Li₃He¹⁰⁺ as two crossed pairs: a lower bound from the local energy of a combination of Slater functions

An electron moves around these fixed nuclei, with positions (x, y, z) in bohr:
  1: charge 2 at (0.243, 0, 0.291)
  2: charge 3 at (0.043, 0.2, −0.189)
  3: charge 3 at (0.043, −0.2, −0.189)
  4: charge 3 at (−0.157, 0, 0.291)
E is the ground-state energy. In atomic units, without the constant repulsion between the nuclei, H = −∇²/2 + V, where V is the sum over the nuclei of −(charge)/(distance from the nucleus). Write Δ for ∇².
A variational calculation with many Gaussians gives E ≈ −22.91 (computed). The task is to prove a lower bound without a basis set.

Terms that are alike share a coefficient, and are written as sums:
  Σ is over all the nuclei
  Σ_A is over nucleus 1
  Σ_B is over nuclei 2 and 3
  Σ_C is over nucleus 4
  Σ_K is over the pair (1, 4), 0.40 apart
  Σ_L is over the pair (2, 3), 0.40 apart
  Σ_M is over the pairs (1, 2) and (1, 3), 0.56 apart
  Σ_N is over the pairs (2, 4) and (3, 4), 0.56 apart
  Σ_T is over the triple (1, 2, 3)
  Σ_U is over the triples (1, 2, 4) and (1, 3, 4)
Inside a sum, a, b and d are the electron's distances from the first, second and third nucleus. So |∇a| = 1 and Δa = 2/a, and c = ∇a·∇b is the cosine of the angle between the directions to the two nuclei. Also r² = x² + y² + z².

For a positive function P, which may have cusps but no kink across a surface, the local energy of φ = P is
  W = Hφ/φ = V − ΔP/(2P).
For any state ψ, integration by parts gives ⟨ψ|H − W|ψ⟩ = ∫|∇ψ − ψ∇φ/φ|²/2 ≥ 0, so E ≥ inf W (Barta's inequality). If P is a linear combination of fixed functions, W ≥ a given bound is one linear constraint on the coefficients for each point, so the best bound comes from linear programs, and needs no integrals. Only a few constraints are active. Adding a multiple of f to P changes W at the rate ((V − W)f − Δf/2)/P. The sum of these rates, weighted by the active constraints' Lagrange multipliers, is the rate at which the best bound starts to change, so it gives the coefficient's sign. The exception is an f that outgrows P far away, as a negative coefficient would then make P negative. Limits are for ε → 0⁺. Where W diverges, the constraint is that its leading coefficient is not negative, and the rates are those of that coefficient. The rates use the printed coefficients. Multipliers and optimized values are only computed. The multipliers add up to 1, apart from those where W diverges, and negligible ones are left out. “Proved” means that P > 0 and W ≥ the bound were verified for all configurations by interval arithmetic on boxes, with 1/r as a coordinate far away, and with each pole bounded through its coefficient. Proved bounds are rounded down, and the gaps and their percentages come from the bounds and E as printed.

Far away, W tends to −k²/2 if P falls off as exp(−kr), so the bound can only approach E if k ≤ √(−2E) ≈ 6.77. Start with equal orbitals on all the nuclei, P = Σ(exp(−6.3a)). At a nucleus, W has a pole with coefficient 6.3/P minus the charge. For one nucleus of each kind:
  nucleus 1: P ≈ 1.140, coefficient 3.526
  nucleus 2: P ≈ 1.140, coefficient 2.526
  nucleus 4: P ≈ 1.140, coefficient 2.526
No pole is negative, and E ≥ −35.1 is proved, which leaves a gap of 12 to the computed E. W is lowest at (0.02, 0, 0.03), 0.30 from nuclei 2 and 3, which is constraint (1).

Each new term comes from a scan of simple ones, with exponents and constants sized from the variational calculation. Every candidate in turn is added, with all the coefficients roughly optimized, and is set aside if that fails or makes them very large. One of the rest is picked by how close its bound comes to the computed E, with a penalty for a long formula. The other candidates shown are sampled afterwards, favouring those that gain, but leaving out any that beat it or nearly tie. Pairs of the candidates shown are tried too, though some may be skipped. A pair is kept only if it looks clearly better than those tried that include the term picked and have no tiny coefficient. The search also tries dropping a term that it added earlier. These tries are reported only when they are adopted.

Round 1. About 140 candidates are tried for a term βf, including these:
  f = Σ_B(a exp(−20a)), Δf = Σ_B((2/a − 80 + 400a) exp(−20a)).
  f = Σ_K((a + b) exp(−3.15a − 3.15b)), Δf = Σ_K((2/a − 6.3(a + b)/a + 2/b − 6.3(a + b)/b − 12.6(1 + c) + 19.845(1 + c)(a + b)) exp(−3.15a − 3.15b)). It outgrows P far away, so β ≥ 0.
  f = exp(−10√(0.3 + r²)), Δf = (100r²/(0.3 + r²) + 10r²/((0.3 + r²)√(0.3 + r²)) − 30/√(0.3 + r²)) exp(−10√(0.3 + r²)).
  f = Σ_M(ab exp(−5a − 5b)), Δf = Σ_M((2a/b + 2b/a − 10a(2 + c) − 10b(2 + c) + 2c + 50ab(1 + c)) exp(−5a − 5b)).
With all the coefficients optimized again:
  f | rate at (1) | best β | bound
  Σ_B(a exp(−20a)) | −0.21 | −8.5 | −33.5
  Σ_K((a + b) exp(−3.15a − 3.15b)) | 1.3 | 4.4 | −33.1
  exp(−10√(0.3 + r²)) | 0.20 | 91 | −27.4
  Σ_M(ab exp(−5a − 5b)) | 0.29 | 48 | −28.9
Keep exp(−10√(0.3 + r²)), so that P = Σ(exp(−6.3a)) + β exp(−10√(0.3 + r²)).
With β = 90, E ≥ −27.5 is proved, which leaves a gap of 4.6.
At the optimum, the active constraints are:
  (1) (−0.71, 0, −0.24), 0.77 from nucleus 4: multiplier 0.52
  (2) (0.07, 0, −0.21), 0.20 from nuclei 2 and 3: multiplier 0.48

Round 2. About 140 candidates are tried for a term γf, including these:
  f = Σ_A(a exp(−10a)), Δf = Σ_A((2/a − 40 + 100a) exp(−10a)).
  f = Σ_A(a exp(−20a)), Δf = Σ_A((2/a − 80 + 400a) exp(−20a)).
  f = Σ_M(exp(−6.3a − 3.15b)), Δf = Σ_M((−12.6/a − 6.3/b + 9.9225(5 + 4c)) exp(−6.3a − 3.15b)).
  f = Σ_N((a + b) exp(−3.15a − 3.15b)), Δf = Σ_N((2/a − 6.3(a + b)/a + 2/b − 6.3(a + b)/b − 12.6(1 + c) + 19.845(1 + c)(a + b)) exp(−3.15a − 3.15b)). It outgrows P far away, so γ ≥ 0.
  f = Σ_N(a exp(−6.3b)), Δf = Σ_N((2/a − 12.6a/b + 39.69a − 12.6c) exp(−6.3b)). It outgrows P far away, so γ ≥ 0.
  f = Σ_M(ab exp(−10a − 10b)), Δf = Σ_M((2a/b + 2b/a − 20a(2 + c) − 20b(2 + c) + 2c + 200ab(1 + c)) exp(−10a − 10b)).
  f = Σ_U(abd exp(−2.1a − 2.1b − 2.1d)). It outgrows P far away, so γ ≥ 0.
With all the coefficients optimized again:
  f | rates at (1), (2) | weighted sum | best γ | bound
  Σ_A(a exp(−10a)) | −0.012, −0.083 | −0.046 | no gain (meaning under about 1% of what is left to gain)
  Σ_A(a exp(−20a)) | −0.0000017, −0.0021 | −0.0010 | no gain
  Σ_M(exp(−6.3a − 3.15b)) | −0.10, −0.43 | −0.26 | −0.23 | −27.3
  Σ_N((a + b) exp(−3.15a − 3.15b)) | 7.6, −0.15 | 3.9 | 1.7 | −26.5
  Σ_N(a exp(−6.3b)) | 2.6, −0.58 | 1.1 | 0.11 | −27.3
  Σ_M(ab exp(−10a − 10b)) | −0.000045, −0.00084 | −0.00043 | no gain
  Σ_U(abd exp(−2.1a − 2.1b − 2.1d)) | 2.5, −0.12 | 1.2 | 0.82 | −26.9
Keep Σ_N((a + b) exp(−3.15a − 3.15b)), so that P = Σ(exp(−6.3a)) + β exp(−10√(0.3 + r²)) + γ Σ_N((a + b) exp(−3.15a − 3.15b)).
With γ = 1.7 and β = 200, E ≥ −26.6 is proved, which leaves a gap of 3.7.
At the optimum, the active constraints are:
  (1) (0.01, 0, 0.3), 0.17 from nucleus 4: multiplier 0.73
  (2) (0.07, 0, −0.24), 0.21 from nuclei 2 and 3: multiplier 0.14
  (3) (0.05, 0.09, −0.18), 0.11 from nucleus 2: multiplier 0.13

Round 3. So far k = 6.3. Try other values in P = Σ(exp(−ka)) + β exp(−10√(0.3 + r²)) + γ Σ_N((a + b) exp(−0.5ka − 0.5kb)), optimizing the coefficients for each:
  k = 4.8: −27.9
  k = 5.4: −26.8
  k = 5.8: −26.7
  k = 6.3: −26.5
  k = 6.7: −26.6
So k stays at 6.3.

Round 4. About 140 candidates are tried for a term δf, including these:
  f = Σ_N((a + b)² exp(−3.15a − 3.15b)), Δf = Σ_N((4(a + b)/a − 6.3(a + b)²/a + 4(a + b)/b − 6.3(a + b)²/b + 4(1 + c) − 25.2(1 + c)(a + b) + 19.845(1 + c)(a + b)²) exp(−3.15a − 3.15b)). It outgrows P far away, so δ ≥ 0.
  f = Σ_A(exp(−6.3a)), Δf = Σ_A((39.69 − 12.6/a) exp(−6.3a)).
  f = z² exp(−6.3√(0.1 + r²))/(0.1 + r²), Δf = (2/(0.1 + r²) − 44.1z²/((0.1 + r²)√(0.1 + r²)) − 14z²/(0.1 + r²)² + 39.69r²z²/(0.1 + r²)² + 31.5r²z²/((0.1 + r²)²√(0.1 + r²)) + 8r²z²/(0.1 + r²)³) exp(−6.3√(0.1 + r²)).
  f = Σ_C(a³ exp(−6.3a)), Δf = Σ_C((12a − 50.4a² + 39.69a³) exp(−6.3a)). It outgrows P far away, so δ ≥ 0.
  f = exp(−6.3√(0.1 + r²)), Δf = (39.69r²/(0.1 + r²) + 6.3r²/((0.1 + r²)√(0.1 + r²)) − 18.9/√(0.1 + r²)) exp(−6.3√(0.1 + r²)).
  f = Σ_L((a + b) exp(−3.15a − 3.15b)), Δf = Σ_L((2/a − 6.3(a + b)/a + 2/b − 6.3(a + b)/b − 12.6(1 + c) + 19.845(1 + c)(a + b)) exp(−3.15a − 3.15b)).
  f = Σ_N((b − a) exp(−6.3b)), Δf = Σ_N((−2/a + 2/b − 12.6(b − a)/b + 12.6(c − 1) + 39.69(b − a)) exp(−6.3b)).
With all the coefficients optimized again:
  f | rates at (1), (2), (3) | weighted sum | best δ | bound
  Σ_N((a + b)² exp(−3.15a − 3.15b)) | −0.43, −0.28, −1.0 | −0.48 | no gain
  Σ_A(exp(−6.3a)) | −0.73, −0.45, −0.70 | −0.69 | −0.22 | −26.4
  z² exp(−6.3√(0.1 + r²))/(0.1 + r²) | 0.66, 0.80, 0.39 | 0.64 | 1.5 | −25.8
  Σ_C(a³ exp(−6.3a)) | −0.12, −0.021, −0.048 | −0.097 | no gain
  exp(−6.3√(0.1 + r²)) | −0.12, 0.10, −0.24 | −0.10 | −1.5 | −26.4
  Σ_L((a + b) exp(−3.15a − 3.15b)) | −0.28, −0.27, −0.89 | −0.36 | −0.35 | −26.4
  Σ_N((b − a) exp(−6.3b)) | −0.034, 0.0086, 0.082 | −0.013 | no gain
Keep z² exp(−6.3√(0.1 + r²))/(0.1 + r²), so that P = Σ(exp(−6.3a)) + β exp(−10√(0.3 + r²)) + γ Σ_N((a + b) exp(−3.15a − 3.15b)) + δz² exp(−6.3√(0.1 + r²))/(0.1 + r²).
With δ = 1.5, γ = 1.5 and β = 150, E ≥ −25.8 is proved, which leaves a gap of 2.9.
At the optimum, the active constraints are:
  (1) (0.062, 0.096, −0.127), 0.12 from nucleus 2: multiplier 0.55
  (2) (0.55, 0, −0.12), 0.51 from nucleus 1: multiplier 0.45

Round 5. About 140 candidates are tried for a term ηf, including these:
  f = Σ_K((a + b)² exp(−3.15a − 3.15b)), Δf = Σ_K((4(a + b)/a − 6.3(a + b)²/a + 4(a + b)/b − 6.3(a + b)²/b + 4(1 + c) − 25.2(1 + c)(a + b) + 19.845(1 + c)(a + b)²) exp(−3.15a − 3.15b)). It outgrows P far away, so η ≥ 0.
  f = Σ_L(exp(−6.3a − 3.15b) + exp(−3.15a − 6.3b)), Δf = Σ_L((−12.6/a − 6.3/b + 9.9225(5 + 4c)) exp(−6.3a − 3.15b) + (−6.3/a − 12.6/b + 9.9225(5 + 4c)) exp(−3.15a − 6.3b)).
  f = Σ_L(exp(−3.15a − 3.15b)), Δf = Σ_L((−6.3/a − 6.3/b + 19.845(1 + c)) exp(−3.15a − 3.15b)).
  f = Σ_T(exp(−2.1a − 2.1b − 2.1d)).
  f = Σ_N(ab exp(−5a − 5b)), Δf = Σ_N((2a/b + 2b/a − 10a(2 + c) − 10b(2 + c) + 2c + 50ab(1 + c)) exp(−5a − 5b)).
  f = Σ_C(a exp(−6.3a)), Δf = Σ_C((2/a − 25.2 + 39.69a) exp(−6.3a)).
  f = Σ_B(a³ exp(−6.3a)), Δf = Σ_B((12a − 50.4a² + 39.69a³) exp(−6.3a)). It outgrows P far away, so η ≥ 0.
With all the coefficients optimized again:
  f | rates at (1), (2) | weighted sum | best η | bound
  Σ_K((a + b)² exp(−3.15a − 3.15b)) | −0.40, 1.1 | 0.28 | 0.48 | −25.70
  Σ_L(exp(−6.3a − 3.15b) + exp(−3.15a − 6.3b)) | 5.1, −0.74 | 2.5 | 0.38 | −25.45
  Σ_L(exp(−3.15a − 3.15b)) | 2.6, 0.22 | 1.5 | 0.75 | −25.39
  Σ_T(exp(−2.1a − 2.1b − 2.1d)) | 0.96, 0.79 | 0.88 | 1.9 | −25.04
  Σ_N(ab exp(−5a − 5b)) | −0.047, −0.0039 | −0.028 | −52 | −25.13
  Σ_C(a exp(−6.3a)) | −0.27, 0.029 | −0.14 | −1.4 | −25.65
  Σ_B(a³ exp(−6.3a)) | −0.20, 0.63 | 0.17 | 3.0 | −25.50
Keep Σ_T(exp(−2.1a − 2.1b − 2.1d)), so that P = Σ(exp(−6.3a)) + β exp(−10√(0.3 + r²)) + γ Σ_N((a + b) exp(−3.15a − 3.15b)) + δz² exp(−6.3√(0.1 + r²))/(0.1 + r²) + η Σ_T(exp(−2.1a − 2.1b − 2.1d)).
With η = 2, δ = 3.4, γ = 1.2 and β = 140, E ≥ −25.1 is proved, which leaves a gap of 2.2.

In all, P = Σ(exp(−6.3a)) + 140 exp(−10√(0.3 + r²)) + 1.2 Σ_N((a + b) exp(−3.15a − 3.15b)) + 3.4z² exp(−6.3√(0.1 + r²))/(0.1 + r²) + 2 Σ_T(exp(−2.1a − 2.1b − 2.1d))
gives E ≥ −25.1. The gap is 9.6% of the binding energy, −E.